Three-spin clusters in a Heisenberg magnet on an infinite chain of linked squares

Site i has spin sᵢ and spin vector Sᵢ (ħ = 1). H is the sum of h over all shifts of the site numbers by multiples of 4. Enclose the ground-state energy per cell, e₀, for
  (a) h = 4S₁·S₂ + 4S₁·S₃ + S₂·S₄ + S₃·S₄ + 2S₄·S₅, with all spins 1/2
  (b) h = 2S₁·S₂ + 2S₁·S₃ + 2S₂·S₄ + 2S₃·S₄ + S₄·S₅, with all spins 1/2

(a) Giving each term its own lowest eigenvalue, e₀ ≥ −9. On the doublets of three spins ½, the swaps 2Sᵢ·Sⱼ + ½ act as reflections in mirrors 60° apart. So a cluster with couplings u, v, w has the levels −(u + v + w)/4 ± R/2, with R² = u² + v² + w² − uv − uw − vw, and a quartet at (u + v + w)/4. Translates of a term count as the same term. Split h into these parts:
  2S₁·S₂ + 2S₁·S₃ has R² = 4 + 4 − 4 = 4, minimum −2
  S₁·S₂ + S₂·S₄ has R² = 1 + 1 − 1 = 1, minimum −1
  S₁·S₃ + S₃·S₄ has R² = 1, minimum −1
  S₄·S₅ + S₅·S₆ has R² = 1, minimum −1
  S₄·S₅ + S₅·S₇ has R² = 1, minimum −1
The shared terms add up: 2 + 1 + 1 = 4 for S₁·S₂, S₁·S₃; 1 + 1 = 2 for S₄·S₅. So e₀ ≥ −6.

For an upper bound, take the state, repeated every four sites, with
  S₂ + S₃ (spin 1) and S₁ + S₄ (spin 1) coupled to spin 0, with scalar product −2
In a group of sites at its largest spin p, Sᵢ acts as sᵢ/p times the group's spin, and an inner bond gives sᵢsⱼ. A bond between separate factors of the state gives ⟨Sᵢᶻ⟩⟨Sⱼᶻ⟩. This gives ⟨h⟩ = 4·(−1/2) + 4·(−1/2) − 1/2 − 1/2 = −5.

Hence −6 ≤ e₀ ≤ −5, a gap of 20% of the trial energy's depth below the spectrum's mean (at 0). A ring of 12 sites gives −5.146 (uncertified).

(b) Term by term, e₀ ≥ −27/4. Split h into these parts:
  (3/2)S₁·S₂ + (3/2)S₂·S₄ has R² = 9/4 + 9/4 − 9/4 = 9/4, minimum −3/2
  (3/2)S₁·S₃ + (3/2)S₃·S₄ has R² = 9/4, minimum −3/2
  (1/2)S₂·S₄ + (1/2)S₃·S₄ has R² = 1/4 + 1/4 − 1/4 = 1/4, minimum −1/2
  (1/2)S₄·S₅ + (1/2)S₅·S₆ has R² = 1/4, minimum −1/2
  (1/2)S₄·S₅ + (1/2)S₅·S₇ has R² = 1/4, minimum −1/2
Here 3/2 + 1/2 = 2 for S₁·S₂, S₂·S₄, S₁·S₃, S₃·S₄; 1/2 + 1/2 = 1 for S₄·S₅. So e₀ ≥ −9/2 = −4.5.

For an upper bound, take the state, repeated every four sites, with
  S₂ + S₃ (spin 1) and S₁ + S₄ (spin 1) coupled to spin 0, with scalar product −2
This gives ⟨h⟩ = 2·(−1/2) + 2·(−1/2) + 2·(−1/2) + 2·(−1/2) = −4.

Hence −4.5 ≤ e₀ ≤ −4, a gap of 13% of the trial energy's depth below the spectrum's mean (at 0). A ring of 12 sites gives −4.040.